Keeping one direction of a positive remainder for a cosh-type well on the line

(a) A particle on the line has H = −d²/dx² + V with V = 2 cosh²x + 2 sech²x (ħ²/2m = 1). E₀ is its lowest energy. Compare V with a solvable potential, then improve that bound by the Cauchy–Schwarz inequality.
(b) As in (a), with V = 4 cosh²x + 2 sech²x.
(c) As in (a), with V = 9 cosh²x + 2 sech²x.

Bounds are rounded outwards (lower ones down, upper ones up). Percentages come from the rounded numbers as printed.

(a) The ground state has no node, so work among even states. Put y = sech²x ∈ (0, 1], so that y′ = −2y tanh x, tanh²x = 1 − y and V = 2/y + 2y.

With the Pöschl–Teller potential V₀ = −12y, H₀ has levels eₙ = −(3 − 2n)² for n < 3/2, and a continuum from 0. It has φ = sech³x at energy e₀ = −9 and a gap Δ = 8 above it. The remainder P = V − V₀ − 21/2 is nonnegative,
  y(V − V₀ − 21/2) = 2 − 21y/2 + 14y² = 14(y − 3/8)² + 1/32 ≥ 0
and dropping it gives E₀ ≥ −9 + 21/2 = 3/2.

Keep instead P ≥ |Pφ⟩⟨Pφ|/⟨P⟩ and H₀ ≥ e₀ + Δ(1 − |φ⟩⟨φ|). Their sum exceeds e₀ by at least the lower eigenvalue δ of a 2 × 2 matrix on the span of φ and Pφ, with trace Δ + ⟨P²⟩/⟨P⟩ and determinant Δ⟨P⟩. Averaging over the normalized φ², ⟨yⁿ⁺¹⟩/⟨yⁿ⟩ = 2(n + 3)/(2n + 7), so ⟨1/y²⟩ = 15/8, ⟨1/y⟩ = 5/4, ⟨y⟩ = 6/7 and ⟨y²⟩ = 16/21. Then
  ⟨P⟩ = ⟨2/y − 21/2 + 14y⟩ = 5/2 − 21/2 + 12 = 4
  ⟨P²⟩ = ⟨4/y² − 42/y + 665/4 − 294y + 196y²⟩ = 15/2 − 105/2 + 665/4 − 252 + 448/3 = 223/12
  trace = 8 + (223/12)/4 = 607/48 and determinant = 32
so E₀ ≥ 3/2 + δ = 3/2 + 607/96 − √((607/96)² − 32) > 4.998. From above, φ itself gives E₀ ≤ 3/2 + 4 = 11/2 = 5.5.

Take ψ = (1 − y/2)φ with φ = sech³x, so that ψ′/φ = (5y/2 − 3) tanh x. With ⟨y³⟩ = 160/231 as well,
  norm = ⟨1 − y + y²/4⟩ = 1 − 6/7 + 4/21 = 1/3
  kinetic = ⟨9 − 24y + 85y²/4 − 25y³/4⟩ = 9 − 144/7 + 340/21 − 1000/231 = 67/231
  potential = ⟨2/y − 2 + 5y/2 − 2y² + y³/2⟩ = 5/2 − 2 + 15/7 − 32/21 + 80/231 = 677/462
and E₀ ≤ (67/231 + 677/462)/(1/3) = 811/154 < 5.267.

So 4.998 ≤ E₀ ≤ 5.267, a gap of 22% of the zero-point energy (1.24). Numerically (uncertified) E₀ ≈ 5.2385. On the same scale the lower bounds 1.500 and 4.998 miss it by 301% and 19%, and the upper bounds 5.500 and 5.267 by 21% and 2.3%. The projection recovers 94% of what dropping P lost.

(b) Put y = sech²x ∈ (0, 1], so that y′ = −2y tanh x, tanh²x = 1 − y and V = 4/y + 2y.

With the Pöschl–Teller potential V₀ = −20y, H₀ has levels eₙ = −(4 − 2n)² for n < 2, and a continuum from 0. It has φ = sech⁴x at energy e₀ = −16 and a gap Δ = 12 above it. The remainder P = V − V₀ − 75/4 is nonnegative,
  y(V − V₀ − 75/4) = 4 − 75y/4 + 22y² = 22(y − 75/176)² + 7/1408 ≥ 0
and dropping it gives E₀ ≥ −16 + 75/4 = 11/4.

Averaging over the normalized φ², ⟨yⁿ⁺¹⟩/⟨yⁿ⟩ = 2(n + 4)/(2n + 9), so ⟨1/y²⟩ = 35/24, ⟨1/y⟩ = 7/6, ⟨y⟩ = 8/9 and ⟨y²⟩ = 80/99. Then
  ⟨P⟩ = ⟨4/y − 75/4 + 22y⟩ = 14/3 − 75/4 + 176/9 = 197/36
  ⟨P²⟩ = ⟨16/y² − 150/y + 8441/16 − 825y + 484y²⟩ = 70/3 − 175 + 8441/16 − 2200/3 + 3520/9 = 4849/144
  trace = 12 + (4849/144)/(197/36) = 14305/788 and determinant = 197/3
so E₀ ≥ 11/4 + δ = 11/4 + 14305/1576 − √((14305/1576)² − 197/3) > 7.737. From above, φ itself gives E₀ ≤ 11/4 + 197/36 = 74/9 < 8.223.

Take ψ = (1 − y/2)φ with φ = sech⁴x, so that ψ′/φ = (3y − 4) tanh x. With ⟨y³⟩ = 320/429 as well,
  norm = ⟨1 − y + y²/4⟩ = 1 − 8/9 + 20/99 = 31/99
  kinetic = ⟨16 − 40y + 33y² − 9y³⟩ = 16 − 320/9 + 80/3 − 960/143 = 512/1287
  potential = ⟨4/y − 4 + 3y − 2y² + y³/2⟩ = 14/3 − 4 + 8/3 − 160/99 + 160/429 = 2690/1287
and E₀ ≤ (512/1287 + 2690/1287)/(31/99) = 3202/403 < 7.946.

So 7.737 ≤ E₀ ≤ 7.946, a gap of 11% of the zero-point energy (1.91). Numerically (uncertified) E₀ ≈ 7.9119. On the same scale the lower bounds 2.750 and 7.737 miss it by 270% and 9.2%, and the upper bounds 8.223 and 7.946 by 16% and 1.8%. The projection recovers 97% of what dropping P lost.

(c) Put y = sech²x ∈ (0, 1], so that y′ = −2y tanh x, tanh²x = 1 − y and V = 9/y + 2y.

With the Pöschl–Teller potential V₀ = −20y, H₀ has levels eₙ = −(4 − 2n)² for n < 2, and a continuum from 0. It has φ = sech⁴x at energy e₀ = −16 and a gap Δ = 12 above it. The remainder P = V − V₀ − 225/8 is nonnegative,
  y(V − V₀ − 225/8) = 9 − 225y/8 + 22y² = 22(y − 225/352)² + 63/5632 ≥ 0
and dropping it gives E₀ ≥ −16 + 225/8 = 97/8.

Averaging over the normalized φ², ⟨yⁿ⁺¹⟩/⟨yⁿ⟩ = 2(n + 4)/(2n + 9), so ⟨1/y²⟩ = 35/24, ⟨1/y⟩ = 7/6, ⟨y⟩ = 8/9 and ⟨y²⟩ = 80/99. Then
  ⟨P⟩ = ⟨9/y − 225/8 + 22y⟩ = 21/2 − 225/8 + 176/9 = 139/72
  ⟨P²⟩ = ⟨81/y² − 2025/(4y) + 75969/64 − 2475y/2 + 484y²⟩ = 945/8 − 4725/8 + 75969/64 − 1100 + 3520/9 = 3241/576
  trace = 12 + (3241/576)/(139/72) = 16585/1112 and determinant = 139/6
so E₀ ≥ 97/8 + δ = 97/8 + 16585/2224 − √((16585/2224)² − 139/6) > 13.886. From above, φ itself gives E₀ ≤ 97/8 + 139/72 = 253/18 < 14.056.

Take ψ = (1 − y/2)φ with φ = sech⁵x, so that ψ′/φ = (7y/2 − 5) tanh x. Averaging over the normalized φ², ⟨yⁿ⁺¹⟩/⟨yⁿ⟩ = 2(n + 5)/(2n + 11), so ⟨1/y⟩ = 9/8, ⟨y⟩ = 10/11, ⟨y²⟩ = 120/143 and ⟨y³⟩ = 112/143. Then
  norm = ⟨1 − y + y²/4⟩ = 1 − 10/11 + 30/143 = 43/143
  kinetic = ⟨25 − 60y + 189y²/4 − 49y³/4⟩ = 25 − 600/11 + 5670/143 − 1372/143 = 73/143
  potential = ⟨9/y − 9 + 17y/4 − 2y² + y³/2⟩ = 81/8 − 9 + 85/22 − 240/143 + 56/143 = 385/104
and E₀ ≤ (73/143 + 385/104)/(43/143) = 4819/344 < 14.009.

So 13.886 ≤ E₀ ≤ 14.009, a gap of 4.1% of the zero-point energy (3.00). Numerically (uncertified) E₀ ≈ 13.9975. On the same scale the lower bounds 12.125 and 13.886 miss it by 62% and 3.7%, and the upper bounds 14.056 and 14.009 by 2.0% and 0.38%. The projection recovers 94% of what dropping P lost.